Lower bounds from smaller clusters, for charges (+2, −2, −2, +3, −1) of masses (10, 10, 10, 2, 1)

Five point charges move in continuous three-dimensional space, with H = Σ pᵢ²/2mᵢ + Σᵢ<ⱼ qᵢqⱼ/rᵢⱼ and ħ = 1. Particles 1 to 5 have charges +2, −2, −2, +3, −1 and masses 10, 10, 10, 2, 1. E is the bottom of the spectrum, at zero total momentum, with identical particles symmetric in space. Labels such as 12 name groups of particles. Bound E by splitting H.

Bounds are rounded outwards (lower ones down, upper ones up). Gaps, and percentages of them, come from the printed numbers.

If H is split into pieces, E is at least the sum of their ground energies. An attraction −g/r with kinetic energy νk²/2, where the momentum k is conjugate to the separation, has the ground energy −g²/(2ν). An isolated pair has ν = 1/mᵢ + 1/mⱼ:
attracting pairs | g | ν | energy alone
12, 13 | 4 | 0.2 | −40
15 | 2 | 1.1 | −20/11
24, 34 | 6 | 0.6 | −30
45 | 3 | 1.5 | −3

Drop the repulsions (14, 23, 25, 35) and divide each particle's kinetic energy equally among its attractions. Rounded down, the pairs get ν₁₂ = ν₁₃ = 1/12; ν₁₅ = 8/15; ν₂₄ = ν₃₄ = 0.2166; ν₄₅ = 2/3, so E ≥ −½[2 × 16/(1/12) + 4/(8/15) + 2 × 36/0.2166 + 9/(2/3)] ≥ −368.71. Better, particle 1 gives 0.5 to 12 and 0.5 to 13; 2 gives all to 12; 3 gives all to 13; 4 gives 0.5 to 24 and 0.5 to 34; 5 gives 0.4 to 15 and 0.6 to 45. Then ν₁₂ = ν₁₃ = 0.15; ν₁₅ = 0.4; ν₂₄ = ν₃₄ = 0.25; ν₄₅ = 0.6, and E ≥ −½[2 × 16/0.15 + 4/0.4 + 2 × 36/0.25 + 9/0.6] ≥ −263.17.

At zero total momentum p₁ can be eliminated, and any combination Σcₙpₙ with cⱼ − cᵢ = 1 (and c₁ = 0) is conjugate to the separation of i and j. A semidefinite program picks
k₁₂ = p₂ + 0.347p₃ + 0.573p₄ + 0.446p₅, ν₁₂ = 0.1634
k₁₃ = 0.347p₂ + p₃ + 0.573p₄ + 0.446p₅, ν₁₃ = 0.1634
k₁₅ = 0.016p₂ + 0.016p₃ + 0.021p₄ + p₅, ν₁₅ = 0.438
k₂₄ = −0.187p₂ + 0.099p₃ + 0.813p₄ + 0.075p₅, ν₂₄ = 0.37
k₃₄ = 0.099p₂ − 0.187p₃ + 0.813p₄ + 0.075p₅, ν₃₄ = 0.37
k₄₅ = −0.004p₂ − 0.004p₃ − 0.061p₄ + 0.939p₅, ν₄₅ = 0.67
To three decimals, Σνk² is 0.2p₂² + 0.2p₃² + 0.599p₄² + 1.098p₅² + 0.2p₂·p₃ + 0.2p₂·p₄ + 0.2p₂·p₅ + 0.2p₃·p₄ + 0.2p₃·p₅ + 0.199p₄·p₅, and twice the kinetic energy is 0.2p₂² + 0.2p₃² + 0.6p₄² + 1.1p₅² + 0.2p₂·p₃ + 0.2p₂·p₄ + 0.2p₂·p₅ + 0.2p₃·p₄ + 0.2p₃·p₅ + 0.2p₄·p₅. Unrounded, the latter minus the former is positive semidefinite. So E ≥ −½[2 × 16/0.1634 + 4/0.438 + 2 × 36/0.37 + 9/0.67] ≥ −206.50.

A triple can also keep part of a repulsion. Each takes a positive part of the kinetic form, which fixes its three ν (rounded here, with their shares of the isolated values; the rest of each is spent in triples that lack that pair). Its energy is at least inf (hφ)/φ for its Hamiltonian h and any φ > 0 (Barta). Here log φ is a polynomial of 255 terms in compactified distances, and Bernstein expansions verify the infimum. With optimized shares:
123: potential −1.72/r₁₂ − 1.72/r₁₃ + 2/r₂₃, with ν₁₂ = 0.08231 (41%), ν₁₃ = 0.08231 (41%), ν₂₃ = 0.00854 (4.3%). Its pair 12 alone would have −17.97, and the triple is above −18.113.
125 (and likewise 135): potential −0.16/r₁₂ − 1/r₁₅ + 0.68/r₂₅, with ν₁₂ = 0.008470 (4.2%), ν₁₅ = 0.290836 (26%), ν₂₅ = 0.251618 (23%). Its pair 15 alone would have −1.719, and the triple is above −1.834.
124 (and likewise 134): potential −2.12/r₁₂ − 3/r₂₄ + 3/r₁₄, with ν₁₂ = 0.1040 (52%), ν₂₄ = 0.2052 (34%), ν₁₄ = 0.0415 (6.9%). Its pair 24 alone would have −21.93, and the triple is above −22.111.
234: potential −2.52/r₂₄ − 2.52/r₃₄ + 2/r₂₃, with ν₂₄ = 0.2819 (47%), ν₃₄ = 0.2819 (47%), ν₂₃ = 0.0004 (0.20%). Its pair 24 alone would have −11.26, and the triple is above −16.062.
245 (and likewise 345): potential −0.48/r₂₄ − 1.5/r₄₅ + 1.32/r₂₅, with ν₂₄ = 0.04406 (7.3%), ν₄₅ = 0.41089 (27%), ν₂₅ = 0.19419 (18%). Its pair 45 alone would have −2.738, and the triple is above −2.815.
No attraction goes to 145. So E ≥ −18.113 − 2 × 1.834 − 2 × 22.111 − 16.062 − 2 × 2.815 ≥ −87.70.

From above, 300 correlated Gaussians give E ≤ −72.93, in ball arithmetic. Relative to that energy:
pieces | E ≥ | gap | seconds
pairs, equal shares | −368.71 | 406% | –
pairs, tuned shares | −263.17 | 261% | –
pairs, mixed momenta | −206.50 | 183% | 0.04
triples | −87.70 | 20% | 120
Thus −87.70 ≤ E ≤ −72.93, from the row for triples. Triples close 89% of the gap that pairs leave.

The rest is uncertified. The triples' own trial energies add up to −86.66, so up to about 7.0% of their gap comes from bounding them, and the rest from the splitting. With the repulsions dropped, the best triples would give about −200. In the Gaussian state the repulsion is 36.1 (14), 29.1 (23) and 3.74 (25, 35), or 52% of the pairs' gap of 133.57. Each triple's mean in that state exceeds its bound. The last column is the loss, relative to |E|, of the best splitting without that triple and its copies.
triple | mean | excess, over all copies | loss without it
123 | −16.828 | 1.285 | 20%
125 (×2) | −1.404 | 0.860 | 2.1%
124 (×2) | −18.466 | 7.290 | 59%
234 | −12.239 | 3.823 | 20%
245 (×2) | −2.063 | 1.504 | 5.8%

The relaxations' optimal ⟨1/r⟩, beside the Gaussian state's:
pairs | coupling | pairs' optimum | triples' optimum | Gaussians
12, 13 | −4 | 24.5 | 14 | 13.9
14 | +6 | dropped | 3.5 | 6.01
15 | −2 | 4.57 | 2.0 | 0.937
23 | +4 | dropped | 5.4 | 7.27
24, 34 | −6 | 16.2 | 8.4 | 8.23
25, 35 | +2 | dropped | 0.91 | 0.935
45 | −3 | 4.48 | 1.8 | 0.942